Vibrational levels v = 0 to 7 of ²³Na⁶³Cu

The ¹Σ⁺ state of ²³Na⁶³Cu, not rotating, is modelled in cm⁻¹ on the whole line by

H = −0.9036 d²/dx² + V, V = 11720y² + 1900y⁴ + 1400y⁵ + 600y⁶, y = 1 − e⁻ˣ < 1.

Here x = 0.95(r − 2.582) for a bond length r in Å, and the reduced mass 16.838 u gives the kinetic coefficient K = 0.9036. V was fitted to CCSD(T)/def2-TZVPP energies from 2.22 to 3.10 Å (rms error 0.3 cm⁻¹ about its unrounded minimum) and made to keep a single well outside that range; the rounded numbers define H.

Enclose the eigenvalues E₀ < … < E₇. Could a single Morse curve have these 8 levels? All claims are about this model, not about experiment.

Bounds, including derived ones and any figure marked "at least", are rounded outwards (lower ones down, upper ones up). Unless stated otherwise, widths and differences come from the printed numbers.

A lower bound on E₇ from a trial function needs one on E₈ first. The Morse curve M = 12000(y + 0.0003)² − 11 lies under V, since V − M ≈ 11 − 7.2y − 280y² + 1900y⁴ + 1400y⁵ + 600y⁶ is never negative for y ≤ 1 (Sturm's theorem). Its levels, 208.3239(v + ½) − 0.9036(v + ½)² − 11, are lower bounds by the min–max principle: E₀ ≥ 92.9, E₁ ≥ 299.4, E₂ ≥ 504.1, E₃ ≥ 707.0, E₄ ≥ 908.1, E₅ ≥ 1107.4, E₆ ≥ 1304.9, E₇ ≥ 1500.6 and E₈ ≥ 1694.4.

As trial functions take φ_v = exp(−(114.55 − v)x − 115e⁻ˣ) L_v^(229.1 − 2v)(230e⁻ˣ), with L a Laguerre polynomial. They are the eigenfunctions of a Morse curve close to 11950(y + 0.000435)², and their mean energies ε and variances σ² are rational. Kato's inequalities, ε − σ²/(β − ε) ≤ E_v ≤ ε + σ²/(ε − α) for E_(v−1) ≤ α < ε < β ≤ E_(v+1), pass each level's best bound so far to its neighbour. Going down, the first step is 1506.08076 − 21.3645/(1694.4 − 1506.08076) for E₇. Going up from E₀ ≤ 102.7978, the first step is 307.25603 + 4.0695/204.45823 for E₁.

v | ε | σ² | lower | upper
0 | 102.79775 | 1.707 | 102.7893 | 102.7978
1 | 307.25603 | 4.0695 | 307.2359 | 307.2760
2 | 510.36043 | 6.7525 | 510.3269 | 510.3937
3 | 712.12592 | 8.1293 | 712.0853 | 712.1663
4 | 912.56697 | 8.0170 | 912.5267 | 912.6070
5 | 1111.69756 | 7.8173 | 1111.6580 | 1111.7369
6 | 1309.53116 | 10.634 | 1309.4770 | 1309.5850
7 | 1506.08076 | 21.3645 | 1505.9673 | 1506.1895

Lehmann's method uses all functions at once: if (H − λ)(H − 1694.4) is negative on a j-dimensional space, at least j levels lie between λ and 1694.4, and as at most 8 lie below that, E_(8−j) > λ. Take exp(−(107.55 + k)x − 115e⁻ˣ) for k = 0, …, N − 1, which span φ₀ to φ₇ at N = 8. With Ritz values from above, the widths for some of the levels, in parts per million of the fundamental (204.5 cm⁻¹), are as follows. The first row is the table above, and the others are taken before rounding. Only the first row's time includes optimizing the exponents.

functions | E₀ | E₁ | E₃ | E₅ | E₆ | E₇ | time
one each | 42 | 200 | 400 | 390 | 530 | 1100 | 800 ms
N = 8 | <0.001 | 0.0017 | 1.1 | 39 | 110 | 480 | 7 ms
N = 12 | <0.001 | <0.001 | <0.001 | 0.0032 | 0.047 | 37 | 10 ms
N = 16 | <0.001 | <0.001 | <0.001 | <0.001 | <0.001 | 0.012 | 20 ms

For v = 4 and 5, ε is provably below E_v (by up to 0.0029), so the mean alone would have been a false upper bound. The best of these enclosures for ²³Na⁶³Cu, rounded outwards, are:

v | E_v | E_v − 2E_(v−1) + E_(v−2)
0 | [102.79220, 102.79221] | –
1 | [307.24763, 307.24764] | –
2 | [510.35474, 510.35475] | [−1.34834, −1.34830]
3 | [712.12522, 712.12523] | [−1.33665, −1.33661]
4 | [912.56983, 912.56984] | [−1.32589, −1.32585]
5 | [1111.69839, 1111.69840] | [−1.31607, −1.31603]
6 | [1309.51990, 1309.51991] | [−1.30707, −1.30703]
7 | [1506.04254, 1506.04255] | [−1.29889, −1.29885]

A Morse spectrum has equal second differences, so these levels are not one. Extrapolating it from the lowest three gives 21E₂ − 35E₁ + 15E₀ for v = 7. That lies in [1505.66514, 1505.66585], and is too low by at least 0.37 cm⁻¹.

Gaps and ratios use the printed bounds unless stated. Intermediate decimals and uncertified values are each rounded from full precision.